Which occupied and virtual blocks of T1 and T2 matter: 6 electrons in 5 orbitals of the ethylenechloronium ion with its C2–H6 and C2–H7 bonds stretched to 1.85 Å

The ethylenechloronium ion (C₂H₄Cl⁺, SMILES C1C[Cl+]1, with its heavy atoms numbered from the left), with its C2–H6 and C2–H7 bonds stretched from 1.09 to 1.85 Å. We keep 6 electrons in 5 localized RHF/6-31G orbitals, and freeze the other 26. Filled in the mean field: 1 = σ′(H6–C2–H7), 2 = σ(H6–C2–H7), 3 = p(Cl). Empty: 4 = σ*(C2–H6), 5 = σ*(C2–H7).

H = Σ h_pq E_pq + ½ Σ (pq|rs)(E_pq E_rs − δ_qr E_ps), where E_pq = a_p†a_q + b_p†b_q, and a and b annihilate up and down electrons. Our bounds are for this finite model, defined by these rounded integrals, with h_pq = h_qp, (pq|rs) = (qp|rs) = (rs|pq) and all others zero. Repulsion integrals under 8 were replaced by their mean field. All energies are in millihartree.
h11 = −2256, h22 = −2614, h33 = −2275, h44 = −1984, h55 = −1984, h14 = −238, h15 = 238, h23 = 112, h24 = −228, h25 = −228, h34 = 16, h35 = 16, h45 = 41
(11|11) = 396, (11|22) = 413, (11|33) = 243, (11|44) = 389, (11|55) = 389, (22|22) = 511, (22|33) = 262, (22|44) = 412, (22|55) = 412, (33|33) = 480, (33|44) = 234, (33|55) = 234, (44|44) = 538, (44|55) = 277, (55|55) = 538
(12|12) = 96, (14|14) = 102, (15|15) = 102, (23|23) = 10, (24|24) = 74, (25|25) = 74, (45|45) = 15
(11|14) = 33, (11|15) = −33, (11|24) = 26, (11|25) = 26, (11|34) = −10, (11|35) = −10, (11|45) = −14, (22|14) = 61, (22|15) = −61, (22|24) = 80, (22|25) = 80, (22|34) = −8, (22|35) = −8, (22|45) = −9, (33|14) = 42, (33|15) = −42, (33|23) = −21, (33|24) = 31, (33|25) = 31, (33|34) = 19, (33|35) = 19, (33|45) = −17, (44|12) = 95, (44|13) = 9, (44|14) = −48, (44|15) = −76, (44|25) = 38, (44|34) = −25, (55|12) = −95, (55|13) = −9, (55|14) = 76, (55|15) = 48, (55|24) = 38, (55|35) = −25
(12|14) = −35, (12|15) = −35, (12|34) = −11, (12|35) = 11, (14|15) = −17, (14|23) = −10, (14|24) = 68, (14|25) = 20, (14|34) = 10, (14|45) = −24, (15|23) = 10, (15|24) = −20, (15|25) = −68, (15|35) = −10, (15|45) = 24, (24|25) = 25, (24|45) = −10, (25|45) = −10

We want the energy E of the lowest singlet to within 0.07, using only some blocks of the three-index conditions. A block takes each factor from one class of the mean field's orbitals: occupied (o), {1,2,3}; virtual (v), {4,5}. The variational 2-RDM (two-electron reduced density matrix) lower bound, or bootstrap, is a semidefinite program. Its unknowns are the one- and two-body moments (expectation values), and it minimizes ⟨H⟩ under conditions that the true state meets. The moments that it finds, the minimizer, need not be those of any state. They can be taken real, and averaged over spin rotations. We start with the sum rules ⟨N⟩ = 6, ⟨E_pq N⟩ = 6⟨E_pq⟩ and ⟨S²⟩ = 0, and with ⟨O†O⟩ ≥ 0 for every O that removes two electrons (the P condition), adds two (Q) or moves one (G). At each step we try further conditions, shortlist them, and from that list keep the cheapest that meets the target, or else the cheapest that gains at least half as much as the best. A new block can be a matrix of its own, or share one with other blocks, which adds the entries between them. If it joins the last matrix that we kept, we count only the rise in cost.

For orbital 1, say, α1 = a1†a1, β1 = b1†b1, α1′ = 1 − α1, n1 = E11, m1 = 2 − n1, S1 is its spin, and z1 and d1 project on zero and double occupation. A configuration lists the number of electrons in each orbital. The upper bound comes from a trial state, here the lowest singlet eigenvector, at −9520.535. Its main configurations, with their weights rounded down, are 22200 89.2%, 02220 2.1%, 02202 2.1%, 11220 1.9%, 11202 1.9%, 20220 0.58%. Numbers are computed in floating point unless they are called proved. Proved bounds are rounded outwards. Unproved energies and gains can be off by 1 in their last digit, as we round them so that they add up. Working uses the printed numbers, an expectation value given without working uses the unrounded moments, and a 0 may be a small number rounded.

Step 1. P, Q and G give −9522.144, which leaves a gap of 1.609. We show a few of the moments, rounded, in units of 10⁻⁴. We mostly pick ones that differ a lot from the trial state's, or that a test below depends on.
moment | meaning | trial state | minimizer
d5 | σ*(C2–H7) doubly occupied | 513 | 528
z2 | σ(H6–C2–H7) empty | 152 | 193
m2n5 | holes in σ(H6–C2–H7) times electrons in σ*(C2–H7) | 786 | 819
S1·S2 | spin correlation of σ′(H6–C2–H7) and σ(H6–C2–H7) | −292 | −272
E41² | a pair from σ′(H6–C2–H7) to σ*(C2–H6) | −2880 | −2991
E51² | a pair from σ′(H6–C2–H7) to σ*(C2–H7) | −2880 | −2991
E41E24 | electrons from σ′(H6–C2–H7) to σ*(C2–H6) and from σ*(C2–H6) to σ(H6–C2–H7) | 477 | 516
Against the trial state, the minimizer changes the terms of H that move no electrons by +2.49. Among the others, it saves most on moving a pair from σ′(H6–C2–H7) to σ*(C2–H6) (−1.13), then a pair from σ′(H6–C2–H7) to σ*(C2–H7) (−1.13), then a pair from σ(H6–C2–H7) to σ*(C2–H6) (−1.13).

To find the numbered tests, we scan thousands of simple three-index inequalities at the minimizer, and pick a few that it breaks, favouring short ones with a large estimated gain.

Erdahl's T2 condition is ⟨O†O + OO†⟩ ≥ 0 for any sum O of products of a creator followed by two annihilators. The three-body terms cancel.
(1) This tests the amplitude for moving an electron from σ*(C2–H6) to σ*(C2–H7) with the T2 operators u = b5†a4a5, v = b2†a1a2 and w = b2†a2a5, writing (u,v) for ⟨u†v + vu†⟩.
(u,u) = ⟨α4α5β5′ + α4′α5′β5⟩ = ⟨½ n5 − d5 + ⅔ S4·S5⟩ = ½(1105) − 528 + ⅔(−15) = 14.5
(v,v) = ⟨α1α2β2′ + α1′α2′β2⟩ = ⟨½ m2 − z2 + ⅔ S1·S2⟩ = ½(788) − 193 + ⅔(−272) ≈ 19.7
(w,w) = ⟨α2β2′α5 + α2′β2α5′⟩ = ⟨½ m2 − z2 + ⅔ S2·S5⟩ = ½(788) − 193 + ⅔(−14) ≈ 192
(u,v) = 0
(u,w) = ⟨−a2†b5†b2a4⟩ = ⟨⅙ E54m2 − ⅓ E52E24⟩ = ⅙(227) − ⅓(290) ≈ −59
(v,w) = ⟨a5†a1α2′ − a5†a1β2′⟩ = ⟨−⅙ E51m2 + ⅓ E52E21⟩ = −⅙(−94) + ⅓(70) = 39
For O = 5u − 3v + 2w, (O,O) = 25(14.5) + 9(19.7) + 4(192) − 30(0) + 20(−59) − 12(39) ≈ −340, which is impossible. The trial state gives 198.

T1 is like T2, but for products of three annihilators.
(2) This tests the amplitude for moving an electron from σ′(H6–C2–H7) to σ(H6–C2–H7) with the T1 operators u = b1a4a5, v = a2b4a5 and w = b1a2a5.
(u,u) = ⟨β1α4α5 + β1′α4′α5′⟩ = ⟨½ m1 − ¼ m1n4 − ¼ m1n5 + ¼ n4n5 − ⅓ S1·S4 − ⅓ S1·S5 + ⅓ S4·S5⟩ = ½(1384) − ¼(1426) − ¼(1426) + ¼(121) − ⅓(−4) − ⅓(−4) + ⅓(−15) ≈ 6.9
(v,v) = ⟨α2β4α5 + α2′β4′α5′⟩ = ⟨½ m2 − ¼ m2n4 − ¼ m2n5 + ¼ n4n5 − ⅓ S2·S4 + ⅓ S2·S5 − ⅓ S4·S5⟩ = ½(788) − ¼(819) − ¼(819) + ¼(121) − ⅓(−14) + ⅓(−14) − ⅓(−15) = 19.75
(w,w) = ⟨β1α2α5 + β1′α2′α5′⟩ = ⟨½ n5 + ¼ m1m2 − ¼ m1n5 − ¼ m2n5 − ⅓ S1·S2 − ⅓ S1·S5 + ⅓ S2·S5⟩ = ½(1105) + ¼(453) − ¼(1426) − ¼(819) − ⅓(−272) − ⅓(−4) + ⅓(−14) ≈ 192
(u,v) = ⟨−a2†b4†b1a4⟩ = ⟨−⅙ E21n4 − ⅓ E41E24⟩ = −⅙(−939) − ⅓(516) = −15.5
(u,w) = ⟨−a4†a2β1′ + a4†a2α5⟩ = ⟨−⅓ E42m1 + ⅙ E42n5 + ⅙ E41E12 − ⅙ E52E45⟩ = −⅓(−17) + ⅙(−3) + ⅙(1) − ⅙(20) = 2
(v,w) = ⟨b4†b1α2′ − b4†b1α5⟩ = ⟨⅓ E41m2 − ⅓ E41n5 − ⅙ E42E21 − ⅙ E51E45⟩ = ⅓(94) − ⅓(−10) − ⅙(−70) − ⅙(−25) = 50.5
For O = 5u + 5v − w, (O,O) = 25(6.9) + 25(19.75) + 192 + 50(−15.5) − 10(2) − 10(50.5) ≈ −442, which is impossible. The trial state gives 223.

A condition's cost is its number of Lagrange multipliers: one for an equation or inequality, and r(r + 1)/2 for each spin block with r rows, which makes 1000 for P, Q and G. Its least eigenvalue is that of its matrix at the current minimizer, in the moments' units, with a row for each distinct product of operators. Its gain is the rise in the bound when we add it and solve again.
condition | cost | least eigenvalue | gain
T1 on ooo | 37 | 8918 | 0.000
T1 on oov | 192 | −21 | 0.216
T1 on ovv | 84 | −14 | 0.178
T1 on vvv | 3 | 8920 | 0.000
T2 on o†oo | 423 | 2.0 | 0.000
T2 on o†ov | 837 | −18 | 0.236
T2 on o†vv | 84 | 8911 | 0.000
T2 on v†oo | 192 | 8906 | 0.000
T2 on v†ov | 378 | −19 | 0.189
T2 on v†vv | 39 | 1.5 | 0.000
We keep T1 on ovv, and the gap falls to 1.431.

Step 2.
moment | meaning | trial state | minimizer
m2 | holes in σ(H6–C2–H7) | 755 | 783
z2 | σ(H6–C2–H7) empty | 152 | 184
m2n4 | holes in σ(H6–C2–H7) times electrons in σ*(C2–H6) | 786 | 827
E41E52 | electrons from σ′(H6–C2–H7) to σ*(C2–H6) and from σ(H6–C2–H7) to σ*(C2–H7) | −619 | −792
E52E24 | electrons from σ(H6–C2–H7) to σ*(C2–H7) and from σ*(C2–H6) to σ(H6–C2–H7) | 238 | 289

(3) This tests the amplitude for moving an electron from σ*(C2–H6) to σ*(C2–H7) with the T2 operators u = b4†a4a5, v = b2†a1a2 and w = b2†a2a4.
(u,u) = ⟨α4β4′α5 + α4′β4α5′⟩ = ⟨½ n4 − d4 + ⅔ S4·S5⟩ = ½(1102) − 525 + ⅔(−7) ≈ 21.3
(v,v) = ⟨α1α2β2′ + α1′α2′β2⟩ = ⟨½ m2 − z2 + ⅔ S1·S2⟩ = ½(783) − 184 + ⅔(−278) ≈ 22.2
(w,w) = ⟨α2β2′α4 + α2′β2α4′⟩ = ⟨½ m2 − z2 + ⅔ S2·S4⟩ = ½(783) − 184 + ⅔(−16) ≈ 197
(u,v) = 0
(u,w) = ⟨a5†b2†b4a2⟩ = ⟨−⅙ E54m2 + ⅓ E52E24⟩ = −⅙(204) + ⅓(289) ≈ 62
(v,w) = ⟨a4†a1α2′ − a4†a1β2′⟩ = ⟨−⅙ E41m2 + ⅓ E42E21⟩ = −⅙(100) + ⅓(−72) ≈ −41
For O = 5u − 3v − 2w, (O,O) = 25(21.3) + 9(22.2) + 4(197) − 30(0) − 20(62) + 12(−41) ≈ −212, which is impossible. The trial state gives 198.

(4) This tests the amplitude for moving an electron from σ′(H6–C2–H7) to σ*(C2–H7) with the T1 operators u = a2a4b5, v = b1a2a4 and w = a1a5b5.
(u,u) = ⟨α2α4β5 + α2′α4′β5′⟩ = ⟨½ m2 − ¼ m2n4 − ¼ m2n5 + ¼ n4n5 + ⅓ S2·S4 − ⅓ S2·S5 − ⅓ S4·S5⟩ = 16
(v,v) = ⟨β1α2α4 + β1′α2′α4′⟩ = ⟨½ n4 + ¼ m1m2 − ¼ m1n4 − ¼ m2n4 − ⅓ S1·S2 − ⅓ S1·S4 + ⅓ S2·S4⟩ = 203
(w,w) = ⟨α1α5β5 + α1′α5′β5′⟩ = ⟨½ m1 + d5 − ½ m1n5⟩ = 503
(u,v) = ⟨−b5†b1α2′ + b5†b1α4⟩ = ⟨−⅓ E51m2 + ⅓ E51n4 + ⅙ E52E21 + ⅙ E41E54⟩ = 54
(u,w) = ⟨a1†a5†a4a2⟩ = ⟨⅙ E12E54 − ⅙ E52E14⟩ = −71
(v,w) = 0
For O = 8u − 2v + w, (O,O) = 64(16) + 4(203) + 503 − 32(54) + 16(−71) − 4(0) = −525, which is impossible. The trial state gives 351.

From here on we list a block on its own only if its least eigenvalue is negative, and among the six lowest for single blocks. We try only a few shared matrices: up to five that add a block to the last matrix that we kept and, from step 3, up to two that pair new blocks of the other type, T1 or T2. Where there are more to choose from, we compare their least eigenvalues, and favour low ones. We solve with 12 conditions, and list 6.
condition | cost | least eigenvalue | gain
T1 on oov | 192 | −13 | 0.123
T2 on o†ov | 837 | −4.7 | 0.165
T2 on v†ov | 378 | −4.6 | 0.017
T1 on ovv and ooo in one matrix | 136 | −11 | 0.234
T1 on ovv and oov in one matrix | 426 | −28 | 0.766
T1 on ovv and vvv in one matrix | 27 | −16 | 0.170
The last addition has cut the gain of T2 on v†ov from 0.189 to 0.017. We keep T1 on ovv and oov in one matrix, and the gap falls to 0.665.

Step 3.
moment | meaning | trial state | minimizer
m2 | holes in σ(H6–C2–H7) | 755 | 776
m3 | holes in p(Cl) | 31 | 37
z2 | σ(H6–C2–H7) empty | 152 | 161
E41E52 | electrons from σ′(H6–C2–H7) to σ*(C2–H6) and from σ(H6–C2–H7) to σ*(C2–H7) | −619 | −703
E42E52 | electrons from σ(H6–C2–H7) to σ*(C2–H6) and from σ(H6–C2–H7) to σ*(C2–H7) | −467 | −553

We solve with 12 conditions, and list 5.
condition | cost | least eigenvalue | gain
T2 on o†ov | 837 | −0.70 | 0.016
T1 on ovv, oov and ooo in one matrix | 286 | −11 | 0.400
T1 on ovv, oov and vvv in one matrix | 63 | −16 | 0.310
T2 on o†ov and v†ov in one matrix | 2295 | −6.3 | 0.148
T2 on o†ov and v†oo in one matrix | 1785 | −6.2 | 0.063
We keep T1 on ovv, oov and vvv in one matrix, and the gap falls to 0.355.

Step 4.
moment | meaning | trial state | minimizer
m3 | holes in p(Cl) | 31 | 39
m1m2 | holes in σ′(H6–C2–H7) times holes in σ(H6–C2–H7) | 508 | 483
n4n5 | electrons in σ*(C2–H6) times electrons in σ*(C2–H7) | 132 | 110
S1·S3 | spin correlation of σ′(H6–C2–H7) and p(Cl) | −16 | −19
E41E52 | electrons from σ′(H6–C2–H7) to σ*(C2–H6) and from σ(H6–C2–H7) to σ*(C2–H7) | −619 | −677
Against the trial state, the minimizer changes the terms of H that move no electrons by +1.01. Among the others, it saves most on moving two electrons from σ′(H6–C2–H7) and σ(H6–C2–H7) to σ*(C2–H6) and σ*(C2–H7) (−0.46), then an electron from σ′(H6–C2–H7) to σ(H6–C2–H7) (−0.32), then two electrons from σ(H6–C2–H7) to σ*(C2–H6) and σ*(C2–H7) (−0.18).

We solve with 10 conditions, and list 4.
condition | cost | least eigenvalue | gain
T2 on o†ov | 837 | −0.10 | 0.000
T1 on ovv, oov, vvv and ooo in one matrix | 302 | −4.1 | 0.184
T2 on o†ov and v†ov in one matrix | 2295 | −2.2 | 0.033
T2 on o†ov and o†vv in one matrix | 1407 | −0.53 | 0.008
We keep T1 on ovv, oov, vvv and ooo in one matrix, and the gap falls to 0.171.

In one more step we solve with 8 conditions, but the one that we would keep narrows the gap by under 1%. We stop without it.

T2′ extends T2 by letting each of its two squares add its own single annihilators, on any of the same orbitals, to O.
These four additions cost 875, and fall short of the target. For comparison, P, Q and G would leave 0.171 with all of T1 at a cost of 875, or 0.001 with all of T2′ at a cost of 10455.

For the conditions that we kept, the Lagrange multipliers write H as a constant plus terms with nonnegative expectation values (a sum-of-squares certificate, too long to print). Rounding them and the trial state, checking in exact arithmetic and rounding the result outwards proves −9520.706 ≤ E ≤ −9520.534.
Evaluating the certificate in the trial state shows where the remaining gap is, rounded so as to add up: 0.022 in Q, 0.102 in G and 0.047 in T1 on ovv, oov, vvv and ooo in one matrix. The other condition has under 0.001.